The order of the levels of a Coulomb potential with a Gaussian core

In the continuum in three dimensions, H = −½∇² + V(r) in atomic units, with V(r) = −1/r + 10e^(−0.25r²). A level's label starts with its number of radial nodes plus ℓ + 1. In what order do the lowest levels come, and how short a proof does each step have?

Bounds are rounded outwards (lower ones down, upper ones up), and each staircase's heights away from the curve that it bounds, sometimes with an extra margin. Gaps between levels come from the printed numbers.

At a fixed energy ε, w = √r times the radial function obeys w″ = Qw in the variable ln r, with Q = (ℓ + ½)² + 2r²(V − ε). By Sturm's theorem its zeros count the sector's levels below ε, and raising Q can only remove zeros. So a staircase above Q can prove that one level is below ε, and a staircase below Q that the next is above. The table lists consecutive levels from a validated integration, with the running number of states, not counting spin. It then gives the gap to the next level, between the middles of their intervals and relative to the lower one's binding energy, a separating ε, and the fewest steps found for the two staircases, with at most 60 each and round radii.

level | E between | states | gap | ε | steps
1s | −0.09455 and −0.09454 | 1 | 18% | −0.086 | 14 + 9
2p | −0.07710 and −0.07709 | 4 | 33% | −0.06 | 6 + 3
3d | −0.05145 and −0.05144 | 9 | 13% | −0.048 | 14 + 21
2s | −0.04491 and −0.04490 | 10 | 14% | −0.042 | 24 + 17
3p | −0.03878 and −0.03877 | 13 | 20% | −0.035 | 15 + 4
4f | −0.03115 and −0.03114 | 20 | 6.6% | – | none found
4d | −0.02908 and −0.02907 | 25 | 9.1% | −0.028 | 38 + 28
3s | −0.02643 and −0.02642 | 26 | 11% | −0.025 | 32 + 28
4p | −0.02355 and −0.02354 | 29 | – | – | –

Two of these pairs of staircases are written out below. On a step of height ±k², let a be k times its length in ln r. Then y = w′/w becomes k(y + k tanh a)/(k + y tanh a) for +k², and k(y − k tan a)/(k + y tan a) for −k². A finite first step starts w at y = k, and the last step adds a zero if it's entered with y < −k. A wall is an infinitely high step, which starts w at zero or ends the count. Each row gives the radius where a step ends, its height (proved in interval arithmetic), a, the new y and the zeros so far. The proof itself uses unrounded a and y.

For 3d < −0.048, Q = 6.25 − 2r + 0.096r² + 20r²e^(−0.25r²), and a staircase above Q must give at least one zero:
r | height | a | y | zeros
3.6 | 32.11 | – | 5.667 | 0
4.3 | 10.45 | 0.5744 | 3.846 | 0
4.9 | 3.06 | 0.2285 | 2.838 | 0
5.6 | −0.05 | 0.02986 | 2.053 | 0
6.5 | −1.69 | 0.1937 | 1.373 | 0
7.6 | −2.67 | 0.2555 | 0.7757 | 0
8.8 | −3.4 | 0.2703 | 0.2371 | 0
12 | −3.91 | 0.6133 | −1.065 | 0
14 | −2.93 | 0.2639 | −1.836 | 0
16 | −1.17 | 0.1444 | −2.646 | 0
18.5 | 2.11 | 0.2109 | −3.773 | 0
22 | 8.72 | 0.5117 | −5.985 | 0
29 | 28.99 | 1.487 | 310.4 | 1
∞ | wall | – | – | 1

For 2s > −0.048, Q = 0.25 − 2r + 0.096r² + 20r²e^(−0.25r²), and a staircase below Q must give at most one zero:
r | height | a | y | zeros
1.05 | 0.1 | – | 0.3162 | 0
2.95 | 14.9 | 3.987 | 3.858 | 0
3.4 | 7.4 | 0.3862 | 3.193 | 0
3.7 | 3 | 0.1465 | 2.716 | 0
4 | −0.4 | 0.04931 | 2.216 | 0
4.3 | −3 | 0.1253 | 1.720 | 0
4.6 | −4.8 | 0.1478 | 1.248 | 0
5 | −6.4 | 0.2109 | 0.6391 | 0
5.6 | −7.7 | 0.3145 | −0.2451 | 0
6.4 | −8.6 | 0.3916 | −1.508 | 0
7.5 | −9.4 | 0.4863 | −4.228 | 0
13.5 | −10.2 | 1.877 | 1.131 | 1
15 | −9.3 | 0.3213 | 0.1037 | 1
16 | −8.2 | 0.1848 | −0.4288 | 1
17.5 | −7.2 | 0.2405 | −1.131 | 1
19 | −5.4 | 0.1911 | −1.745 | 1
20.5 | −3.1 | 0.1338 | −2.287 | 1
22 | −0.5 | 0.04993 | −2.770 | 1
24.5 | 2.7 | 0.1769 | −3.521 | 1
28 | 8.8 | 0.3961 | −4.348 | 1
∞ | 19.5 | – | k ≈ 4.416 | 1

For 3p < −0.035, Q = 2.25 − 2r + 0.07r² + 20r²e^(−0.25r²), and a staircase above Q must give at least two zeros:
r | height | a | y | zeros
3.5 | 28.1 | – | 5.301 | 0
4.1 | 7.6 | 0.4362 | 3.595 | 0
4.7 | 0.3 | 0.07481 | 2.440 | 0
5.4 | −3.8 | 0.2706 | 1.410 | 0
6.2 | −6.1 | 0.3412 | 0.4429 | 0
7.4 | −7.4 | 0.4813 | −0.9012 | 0
11.5 | −8.7 | 1.300 | 113.0 | 1
17.5 | −11.3 | 1.411 | 0.4384 | 1
20 | −9.7 | 0.4159 | −0.8822 | 1
22.5 | −7.3 | 0.3182 | −1.986 | 1
24.5 | −4.7 | 0.1846 | −2.884 | 1
27.5 | 0.2 | 0.05166 | −4.289 | 1
32 | 10 | 0.4792 | −7.277 | 1
42 | 41.8 | 1.758 | 19.54 | 2
∞ | wall | – | – | 2

For 4f > −0.035, Q = 12.25 − 2r + 0.07r² + 20r²e^(−0.25r²), and a staircase below Q must give no zeros:
r | height | a | y | zeros
6.7 | 2 | – | 1.414 | 0
9.6 | −0.5 | 0.2543 | 0.8095 | 0
24 | −2.04 | 1.309 | −1.450 | 0
∞ | 4.56 | – | k ≈ 2.135 | 0